Ground state of a quantum tree with five Dirichlet ends

The wires are BD, CF, DE, GI, CO, DO of length 1; AB, BC, EG, FH, EO, FO, GO of length 2. On each, the Hamiltonian is −d²/dx². At an end marked O, ψ = 0. At the vertices A to I, ψ is continuous and its outgoing slopes add up to zero. Bound the lowest level λ₁.

Bounds are rounded outwards (lower ones down, upper ones up), and the tabulated energies are rounded up. Gaps come from the printed bounds.

The total length is 20, and cutting AB, FH or GI would isolate a part from O, so rearrangement onto an interval with one free end gives λ₁ ≥ π²/1600 ≥ 0.00616.

The torsion function w solves −w″ = 1. Its vertex values, named after the vertices, obey Σ(own − neighbour's)/ℓ = Σℓ/2, summed over a vertex's wires, of lengths ℓ:

A − B = 2
−A + 4B − C − 2D = 5
−B + 5C − 2F = 4
−2B + 6D − 2E = 3
−2D + 4E − G = 5
−2C + 4F − H = 5
−E + 4G − 2I = 5
−F + H = 2
−2G + 2I = 1

So (A, B, C, D, E, F, G, H, I) = (1523, 1167, 739, 758, 840, 908, 954, 1264, 1043)/178.

wire | ℓ | w, with x from the first end | maximum | ∫w | ∫w²
AB | 2 | 1523/178 − x²/2 | 8.556 at A | 15.7790 | 125.2
BC | 2 | 1167/178 − 18x/89 − x²/2 | 6.556 at B | 11.3745 | 65.7
BD | 1 | 1167/178 − 160x/89 − x²/2 | 6.556 at B | 5.4906 | 30.6
CF | 1 | 739/178 + 129x/89 − x²/2 | 5.101 at F | 4.7097 | 22.3
DE | 1 | 379/89 + 171x/178 − x²/2 | 4.720 at x = 171/178 | 4.5721 | 20.9
EG | 2 | 420/89 + 235x/178 − x²/2 | 5.591 at x = 235/178 | 10.7453 | 57.8
FH | 2 | 454/89 + 2x − x²/2 | 7.101 at H | 12.8689 | 83.5
GI | 1 | 477/89 + x − x²/2 | 5.860 at I | 5.6929 | 32.4
CO | 1 | 739/178 − 325x/89 − x²/2 | 4.152 at C | 2.1592 | 6.1
DO | 1 | 379/89 − 669x/178 − x²/2 | 4.258 at D | 2.2125 | 6.4
EO | 2 | 420/89 − 121x/89 − x²/2 | 4.719 at E | 5.3858 | 18.3
FO | 2 | 454/89 − 138x/89 − x²/2 | 5.101 at F | 5.7678 | 21.0
GO | 2 | 477/89 − 299x/178 − x²/2 | 5.360 at G | 6.0262 | 23.0

For a positive function, the least value of −w″/w is a lower bound (Barta), so λ₁ ≥ 1/max w ≥ 0.1168. As a trial state, w gives λ₁ ≤ ∫w/∫w² ≈ 92.78/513.2, at most 0.1808.

A bound on λ₂ comes from the trace of the Green function. Between vertices it is the inverse R of the conductance matrix, and 178R has the lower triangle

A: 543
B: 187 187
C: 51 51 111
D: 77 77 21 105
E: 44 44 12 60 136
F: 34 34 74 14 8 168
G: 22 22 6 30 68 4 212
H: 34 34 74 14 8 168 4 524
I: 22 22 6 30 68 4 212 4 390

Setting ψ = 0 at all vertices lowers no level, and reduces Σ1/λₙ by T = Σℓ(Rᵤᵤ + Rᵤᵥ + Rᵥᵥ)/3 = (1834 + 698 + 369 + 353 + 301 + 832 + 1720 + 814 + 111 + 105 + 272 + 336 + 424)/534 = 2723/178. It leaves the lowest levels π²/4 and π²/4. So 1/λ₁ ≤ T + 4/π², or λ₁ ≥ 0.06368, and 1/λ₂ ≤ T + 8/π² − 1/0.1808, or λ₂ ≥ 0.0945. That fails to clear 0.1808.

Grounding one more vertex (ψ = 0 there) gives a lowest level of at most λ₂. The new torsion function peaks at 6.565 for A, 65/11 for B, 246/37 for C, 98/15 for D, 239/34 for E, 158/21 for F, 8 for G, 8.095 for H and 8.226 for I. With B grounded it has A = 2, C = 26/11, D = 53/34, E = 54/17, F = 43/11, G = 78/17, H = 65/11, I = 173/34 and peaks at H, so Barta gives λ₂ ≥ 0.169.

With more digits, the energy of w is 92.785/513.23 ≈ 0.180786, and its variance is 20/513.23 − 0.180786² ≈ 0.006285. Temple's inequality needs λ₂ above that energy, so 0.169 is of no use with w. Each further step solves −v″ = w and replaces w by v. The table gives its energy and variance, and Temple's bound both with λ₂ ≥ 0.169 and with λ₂ ≥ 0.254, which an exact count of levels proves.

step | upper | variance | lower, with 0.169 | with 0.254 | smaller gap/upper | time so far
1 | 0.1808 | 0.006285 | no bound | 0.0949 | 48% | <1 ms
2 | 0.1750 | 0.00027 | no bound | 0.1715 | 2.0% | 2 ms
3 | 0.17377 | 7.64×10⁻⁵ | no bound | 0.17281 | 0.55% | 4 ms
4 | 0.17337 | 2.6×10⁻⁵ | no bound | 0.17304 | 0.19% | 5 ms

With the bound on λ₂ at 1.47 times the last energy, this converges slowly. On a wire of length ℓ, a solution of energy k² is fixed by its end values, which allows an exact count. The number of levels below k² is Σ⌊kℓ/π⌋ plus the number of negative Gaussian pivots of the vertex matrix with diagonal Σ cot kℓ and off-diagonals −1/sin kℓ.

Here every kℓ is below π, so only the pivots count.

k | pivots, A to I | count
0.4161 | 0.911, 2.08, 4.56, 3.27, 2.21, 2.31, 3.19, 0.10, 0.00045 | 0
0.4162 | 0.910, 2.07, 4.55, 3.27, 2.21, 2.30, 3.18, 0.099, −0.0065 | 1

The count alone gives 0.173139 ≤ λ₁ ≤ 0.173223.